A strict-correlation bound on the ground state of two electrons hopping on 8 sites of a triangular lattice

A finite lattice model has two spin-polarized electrons, at most one per site. Along two unit vectors at 60°, the sites are A (3,0), B (3,1), C (4,1), D (0,2), E (1,2), F (2,2), G (1,3), H (2,3):

      A
       B C
  D E F
     G H

The Coulomb pair energy 36/r is rounded to w = 36, 21, 18, 14, 10 at squared distances r² = 1, 3, 4, 7, 13. A uniform field, adding 2 per unit of the first coordinate, gives the rounded site energies v = A 6, B 6, C 8, D 0, E 2, F 4, G 2, H 4. With n_i counting the particles on site i, the Hamiltonian is Ĥ = T + Σ v_i n_i + W, where W is the total repulsion and T hops with amplitude −t = −2 along the bonds AB, BC, BF, DE, EF, EG, FG, FH, GH. E₀ is its lowest eigenvalue.

Bounds are rounded outwards (lower ones down, upper ones up). Gaps come from the printed numbers.

The pair energies are
   B  C  D  E  F  G  H
A 36 21 14 18 21 14 14
B    36 14 21 36 18 21
C       10 14 21 14 18
D          36 18 21 14
E             36 36 21
F                36 36
G                   36

Upper bounds. Without hopping, a best configuration (list of occupied sites) is CD, with repulsion 10 and site energy 8, so E₀ ≤ 18. A trial vector from diagonalizing 28 states gives E₀ ≤ 15.12, with ⟨n⟩ = A 0.06, B 0.24, C 0.20, D 0.94, E 0.05, F 0.16, G 0.07, H 0.28. Gaps are relative to the 2.88 that hopping gains.

Lower bounds. For any potential u, Ĥ = (T + Σ (v_i + u_i) n_i) + (W − Σ u_i n_i). The first part describes free fermions, and is at least the sum of its lowest filled levels, which are rounded down here. The second is classical, and is at least its minimum over the 28 configurations.
1. Take u = 0. The filled levels sum to −2.84 − 0.37 = −3.21. The classical minimum is 10, at CD. So E₀ ≥ 6.79 (gap 289%).
2. Take u = −v, which leaves bare hopping. The filled levels sum to −5.59 − 2.90 = −8.49. The classical minimum is 10 + 8 = 18, at CD (tied with DH). So E₀ ≥ 9.51 (gap 195%).
3. Take the mean field of the trial occupations, Σ_{j≠i} w_ij ⟨n_j⟩, rounded and shifted: u = (19, 20, 13, 0, 41, 29, 29, 16). The filled levels sum to −0.10 + 19.19 = 19.09. The classical minimum is 18 − 60 = −42, at AE. So E₀ ≥ −22.91 (gap 1320%).
4. Maximize over u, which is Kohn–Sham theory with the strictly correlated functional, and round: u = (1.5, 4, 0, 6, 10, 8, 8.5, 4). The filled levels sum to 4.54 + 5.55 = 10.09. The classical minimum is 14 − 10 = 4, at AG (tied with BD, CD, CE, DF and DH). So E₀ ≥ 14.09 (gap 36%).

Before u is rounded, mixtures of the free ground states and of the classical minima share one density, A 0.18, B 0.23, C 0.15, D 0.68, E 0.14, F 0.18, G 0.18, H 0.26 (uncertified). The determinant of the filled levels is itself a trial state, with energy at most 16.7. The gap of 1.03 has two sources: the trial vector lies 0.54 above step 4's sum of levels and 0.49 above its classical minimum. Eight of the vector's likeliest configurations are
configuration | repulsion W | Σu | W − Σu above its minimum | probability
DH | 14 | 10 | 0 | 0.271
BD | 14 | 10 | 0 | 0.222
CD | 10 | 6 | 0 | 0.178
DF | 18 | 14 | 0 | 0.154
DG | 21 | 14.5 | 2.5 | 0.065
AD | 14 | 7.5 | 2.5 | 0.050
CE | 14 | 10 | 0 | 0.019
BE | 21 | 14 | 3 | 0.013

Changing the hopping, with u optimized anew and each gap relative to that hopping's gain:
t | E₀ ≥, with u = 0 | E₀ ≥, best u | E₀ ≤ | gap
1 | 9.8 | 16.987 | 17.228 | 31%
2 | 6.7 | 14.09 | 15.12 | 36%
8 | −15.5 | −8.30 | −5.56 | 12%
20 | −66.0 | −57.78 | −55.24 | 3.5%
80 | −320.3 | −311.62 | −309.03 | 0.79%